Ground-state bootstrap of a Fermi–Pasta–Ulam–Tsingou chain with fixed ends

On the whole of ℝ⁴, with ħ = 1, H = ½(p_x² + p_y² + p_z² + p_w²) + V and
  V = 0.25[x³ + (y − x)³ + (z − y)³ + (w − z)³ − w³] + 0.5[x⁴ + (y − x)⁴ + (z − y)⁴ + (w − z)⁴ + w⁴].
Bound the ground energy E₀ on both sides.

Bounds, including derived ones, are rounded outwards (lower ones down, upper ones up). Widths and growth factors come from the printed numbers.

Expanded, V = x⁴ − 2x³y + 3x²y² − 2xy³ + y⁴ − 2y³z + 3y²z² − 2yz³ + z⁴ − 2z³w + 3z²w² − 2zw³ + w⁴ + 0.75x²y − 0.75xy² + 0.75y²z − 0.75yz² + 0.75z²w − 0.75zw². The ground state is invariant under (x, y, z, w) → (−w, −z, −y, −x). The partial derivatives of V are
  V_x = 4x³ − 6x²y + 6xy² − 2y³ + 1.5xy − 0.75y²
  V_y = −2x³ + 6x²y − 6xy² + 4y³ − 6y²z + 6yz² − 2z³ + 0.75x² − 1.5xy + 1.5yz − 0.75z²
  V_z = −2y³ + 6y²z − 6yz² + 4z³ − 6z²w + 6zw² − 2w³ + 0.75y² − 1.5yz + 1.5zw − 0.75w²
  V_w = −2z³ + 6z²w − 6zw² + 4w³ + 0.75z² − 1.5zw
Stationarity, ⟨[H, O]⟩ = 0, gives
  O = xp_x: ⟨p_x²⟩ = 4⟨x⁴⟩ − 6⟨x³y⟩ + 6⟨x²y²⟩ − 2⟨xy³⟩ + 1.5⟨x²y⟩ − 0.75⟨xy²⟩
  O = yp_y: ⟨p_y²⟩ = −2⟨x³y⟩ + 6⟨x²y²⟩ − 6⟨xy³⟩ + 4⟨y⁴⟩ − 6⟨y³z⟩ + 6⟨y²z²⟩ − 2⟨yz³⟩ + 0.75⟨x²y⟩ − 1.5⟨xy²⟩ + 1.5⟨y²z⟩ − 0.75⟨yz²⟩
  O = p_x: 4⟨x³⟩ − 6⟨x²y⟩ + 6⟨xy²⟩ − 2⟨y³⟩ + 1.5⟨xy⟩ − 0.75⟨y²⟩ = 0
  O = p_y: −2⟨x³⟩ + 6⟨x²y⟩ − 6⟨xy²⟩ + 4⟨y³⟩ − 6⟨y²z⟩ + 6⟨yz²⟩ − 2⟨z³⟩ + 0.75⟨x²⟩ − 1.5⟨xy⟩ + 1.5⟨yz⟩ − 0.75⟨z²⟩ = 0
  O = xp_y − yp_x: −2⟨x⁴⟩ + 2⟨x³y⟩ − 2⟨xy³⟩ − 6⟨xy²z⟩ + 6⟨xyz²⟩ − 2⟨xz³⟩ + 2⟨y⁴⟩ + 0.75⟨x³⟩ − 1.5⟨x²y⟩ − 1.5⟨xy²⟩ + 1.5⟨xyz⟩ − 0.75⟨xz²⟩ + 0.75⟨y³⟩ = 0
  O = xp_z − zp_x: −4⟨x³z⟩ + 6⟨x²yz⟩ − 2⟨xy³⟩ − 6⟨xyz²⟩ + 4⟨xz³⟩ − 6⟨xz²w⟩ + 6⟨xzw²⟩ − 2⟨xw³⟩ + 2⟨y³z⟩ + 0.75⟨xy²⟩ − 3⟨xyz⟩ + 1.5⟨xzw⟩ − 0.75⟨xw²⟩ + 0.75⟨y²z⟩ = 0
So E₀ = ⟨ε⟩, with ε = 3x⁴ − 6x³y + 9x²y² − 6xy³ + 3y⁴ − 6y³z + 9y²z² − 6yz³ + 3z⁴ − 6z³w + 9z²w² − 6zw³ + 3w⁴ + 1.875x²y − 1.875xy² + 1.875y²z − 1.875yz² + 1.875z²w − 1.875zw².

Every state has ⟨O†O⟩ ≥ 0, and the ground state also has ⟨O†[H, O]⟩ ≥ 0, as O cannot lower its energy. For O = ∂_x + W, with a polynomial W, these are ⟨P⟩ ≥ 0 and ⟨N⟩ ≥ 0, where
  P = xV_x + W² − W_x, N = ½V_xx − 2WV_x + 0.5|∇W|², and likewise in the other variables.

From below:
  O = ∂_x + 1.4x − 0.4y − 0.1z + 0.1x² + 0.3xy − 0.2y²: P₁ = 4.01x⁴ − 5.94x³y + 6.05x²y² − 2.12xy³ + 0.04y⁴ + 0.28x³ + 2.26x²y − 0.02x²z − 1.55xy² − 0.06xyz + 0.16y³ + 0.04y²z + 1.96x² − 1.12xy − 0.28xz + 0.16y² + 0.08yz + 0.01z² − 0.2x − 0.3y − 1.4
  O = ∂_y − 0.4x + 1.4y − 0.5z − 0.1w + 0.2x² − 0.2xy + 0.3yz − 0.1z²: P₂ = 0.04x⁴ − 2.08x³y + 6.04x²y² + 0.12x²yz − 0.04x²z² − 6xy³ − 0.12xy²z + 0.04xyz² + 4y⁴ − 6y³z + 6.09y²z² − 2.06yz³ + 0.01z⁴ − 0.16x³ + 1.47x²y − 0.2x²z − 0.04x²w − 2.06xy² − 0.04xyz + 0.04xyw + 0.08xz² + 2.34y²z − 1.33yz² − 0.06yzw + 0.1z³ + 0.02z²w + 0.16x² − 1.12xy + 0.4xz + 0.08xw + 1.96y² − 1.4yz − 0.28yw + 0.25z² + 0.1zw + 0.01w² + 0.2x − 0.3z − 1.4
  O = ∂_z − 0.1x − 0.5y + 1.4z − 0.4w + 0.1y² − 0.3yz + 0.2zw − 0.2w²: P₃ = 0.01y⁴ − 2.06y³z + 6.09y²z² + 0.04y²zw − 0.04y²w² − 6yz³ − 0.12yz²w + 0.12yzw² + 4z⁴ − 6z³w + 6.04z²w² − 2.08zw³ + 0.04w⁴ − 0.02xy² + 0.06xyz − 0.04xzw + 0.04xw² − 0.1y³ + 1.33y²z − 0.08y²w − 2.34yz² + 0.04yzw + 0.2yw² + 2.06z²w − 1.47zw² + 0.16w³ + 0.01x² + 0.1xy − 0.28xz + 0.08xw + 0.25y² − 1.4yz + 0.4yw + 1.96z² − 1.12zw + 0.16w² + 0.3y − 0.2w − 1.4
  O = ∂_w − 0.1y − 0.4z + 1.4w + 0.2z² − 0.3zw − 0.1w²: P₄ = 0.04z⁴ − 2.12z³w + 6.05z²w² − 5.94zw³ + 4.01w⁴ − 0.04yz² + 0.06yzw + 0.02yw² − 0.16z³ + 1.55z²w − 2.26zw² − 0.28w³ + 0.01y² + 0.08yz − 0.28yw + 0.16z² − 1.12zw + 1.96w² + 0.3z + 0.2w − 1.4
  ε − 0.5P₁ − 0.5P₂ − 0.5P₃ − 0.5P₄ = 0.975x⁴ − 1.99x³y + 2.955x²y² − 0.06x²yz + 0.02x²z² − 1.94xy³ + 0.06xy²z − 0.02xyz² + 0.975y⁴ − 1.97y³z + 2.91y²z² − 0.02y²zw + 0.02y²w² − 1.97yz³ + 0.06yz²w − 0.06yzw² + 0.975z⁴ − 1.94z³w + 2.955z²w² − 1.99zw³ + 0.975w⁴ − 0.06x³ + 0.01x²y + 0.11x²z + 0.02x²w − 0.06xy² + 0.02xyz − 0.02xyw − 0.04xz² + 0.02xzw − 0.02xw² − 0.03y³ + 0.02y²z + 0.04y²w − 0.02yz² − 0.02yzw − 0.11yw² + 0.03z³ + 0.06z²w − 0.01zw² + 0.06w³ − 1.065x² + 1.07xy + 0.08xz − 0.08xw − 1.19y² + 1.32yz + 0.08yw − 1.19z² + 1.07zw − 1.065w² + 2.8
This is 1.8 plus a sum of squares, whose exact Gram matrix has size 14.
Hence E₀ ≥ 1.8.

From above:
  O = ∂_x + 3.1x − 0.1y − 0.1z − 0.1w: N₅ = −24.8x⁴ + 38x³y + 0.8x³z + 0.8x³w − 38.4x²y² − 1.2x²yz − 1.2x²yw + 13.6xy³ + 1.2xy²z + 1.2xy²w − 0.4y⁴ − 0.4y³z − 0.4y³w − 9.3x²y + 4.95xy² + 0.3xyz + 0.3xyw − 0.15y³ − 0.15y²z − 0.15y²w + 6x² − 6xy + 3y² + 0.75y + 4.82
  O = ∂_y − 0.1x + 3.2y − 0.1w: N₆ = −0.4x⁴ + 14x³y − 0.4x³w − 39.6x²y² + 1.2x²yw + 39.2xy³ − 1.2xy²z − 1.2xy²w + 1.2xyz² − 0.4xz³ − 25.6y⁴ + 38.4y³z + 0.8y³w − 38.4y²z² − 1.2y²zw + 12.8yz³ + 1.2yz²w − 0.4z³w + 0.15x³ − 5.1x²y + 0.15x²w + 9.6xy² + 0.3xyz − 0.3xyw − 0.15xz² − 9.6y²z + 4.8yz² + 0.3yzw − 0.15z²w + 3x² − 6xy + 6y² − 6yz + 3z² − 0.75x + 0.75z + 5.13
  O = ∂_z − 0.1x + 3.2z − 0.1w: N₇ = −0.4xy³ + 1.2xy²z − 1.2xyz² + 0.8xz³ − 1.2xz²w + 1.2xzw² − 0.4xw³ + 12.8y³z − 0.4y³w − 38.4y²z² + 1.2y²zw + 38.4yz³ − 1.2yz²w − 25.6z⁴ + 39.2z³w − 39.6z²w² + 14zw³ − 0.4w⁴ + 0.15xy² − 0.3xyz + 0.3xzw − 0.15xw² − 4.8y²z + 0.15y²w + 9.6yz² − 0.3yzw − 9.6z²w + 5.1zw² − 0.15w³ + 3y² − 6yz + 6z² − 6zw + 3w² − 0.75y + 0.75w + 5.13
  O = ∂_w − 0.1x − 0.1y − 0.1z + 3.1w: N₈ = −0.4xz³ + 1.2xz²w − 1.2xzw² + 0.8xw³ − 0.4yz³ + 1.2yz²w − 1.2yzw² + 0.8yw³ − 0.4z⁴ + 13.6z³w − 38.4z²w² + 38zw³ − 24.8w⁴ + 0.15xz² − 0.3xzw + 0.15yz² − 0.3yzw + 0.15z³ − 4.95z²w + 9.3zw² + 3z² − 6zw + 6w² − 0.75z + 4.82
  −ε − 0.16N₅ − 0.16N₆ − 0.16N₇ − 0.16N₈ − 0.03V_x − 0.01V_y + 0.01V_z + 0.03V_w = 1.032x⁴ − 2.32x³y − 0.128x³z − 0.064x³w + 3.48x²y² + 0.192x²yz − 2.384xy³ − 0.192xy²z − 0.064xw³ + 1.16y⁴ − 2.128y³z + 3.288y²z² − 2.128yz³ − 0.192yz²w + 0.192yzw² − 0.128yw³ + 1.16z⁴ − 2.384z³w + 3.48z²w² − 2.32zw³ + 1.032w⁴ − 0.124x³ + 0.549x²y − 0.024x²w − 0.597xy² − 0.048xyz + 0.024xw² + 0.024y³ + 0.573y²z − 0.573yz² + 0.048yzw − 0.024z³ + 0.597z²w − 0.549zw² + 0.124w³ − 1.4475x² + 1.89xy − 1.89y² + 1.89yz − 1.89z² + 1.89zw − 1.4475w² + 0.12x − 0.12w − 3.184
This is −4.8 plus a sum of squares, whose exact Gram matrix has size 15.
Hence E₀ ≤ 4.8.

Give weight 1 to x, y, z and w and weight 2 to each momentum. Both conditions, for all O up to a total weight, and stationarity, for products of two such O, form a semidefinite program in the moments. Its least and greatest ⟨H⟩ bound E₀, and its duals are checked exactly. The width between the bounds is relative to the zero-point energy, E₀ − min V ≈ 2.90.

constraints | free moments | lower | upper | width | seconds
⟨V⟩ with position moments only | 37 | −0.0025 | none | — | 0.04
weight 2, without ⟨O†[H, O]⟩ ≥ 0 | 33 | 2.05 | none | — | 0.08
weight 2 (19 operators) | 53 | 2.05 | 4.27 | 0.77 | 0.2
weight 3 (55 operators) | 205 | 2.8909 | 2.985 | 0.032 | 7

Trial states give E₀ ≤ 3.25 (Hartree product) and E₀ ≤ 2.8996 (15 oscillator states a variable). The bootstrap's upper bound passes the first at weight 3.

With constraints left out at weight 3, each bound's distance from the opposite end of the best interval, [2.8909, 2.8996], grows by the factor in brackets:

restriction | lower | upper
momenta appear in no product | 2.877 (×2.6) | 4.00 (×12)
no O above weight 2 mixes variables | 2.54 (×41) | 3.50 (×6.5)
no O above weight 2 mixes three variables | 2.8899 (×1.1) | 2.986 (×1.0)
⟨O†O⟩ only to weight 2 | 2.05 (×98) | 4.27 (×15)
no O of weight 3 acts on y or z | 2.36 (×62) | 3.89 (×11)

The same constraints bound other means. The further columns are uncertified.

mean of | certified at weight 3 | a loose optimum at weight 2, without ⟨O†[H, O]⟩ ≥ 0 | Hartree product state
x | [0.007, 0.037] | 0.024 | 0.050
y | [−0.003, 0.017] | 0.0076 | 0.014
x² | [0.298, 0.318] | 0.42 | 0.25
y² | [0.330, 0.361] | 0.50 | 0.22
xy | [0.109, 0.130] | 0.17 | 0.00069
yw | [0.054, 0.075] | 0.096 | −0.00069
x⁴ | [0.259, 0.281] | 0.18 | 0.17
p_x² | [0.952, 0.988] | 0.69 | 1.02

The covariance of x and y is in [0.108, 0.131], so they are correlated. The variance of x is at least 0.296, so the dipole sum rule makes its polarizability at least 4 × 0.296² ≥ 0.350. The harmonic approximation min V + ½Σω, with min V ≈ −0.0024 and ω ≈ 0.26, 0.49, 0.69, 0.81, gives 1.1226, which is provably too low.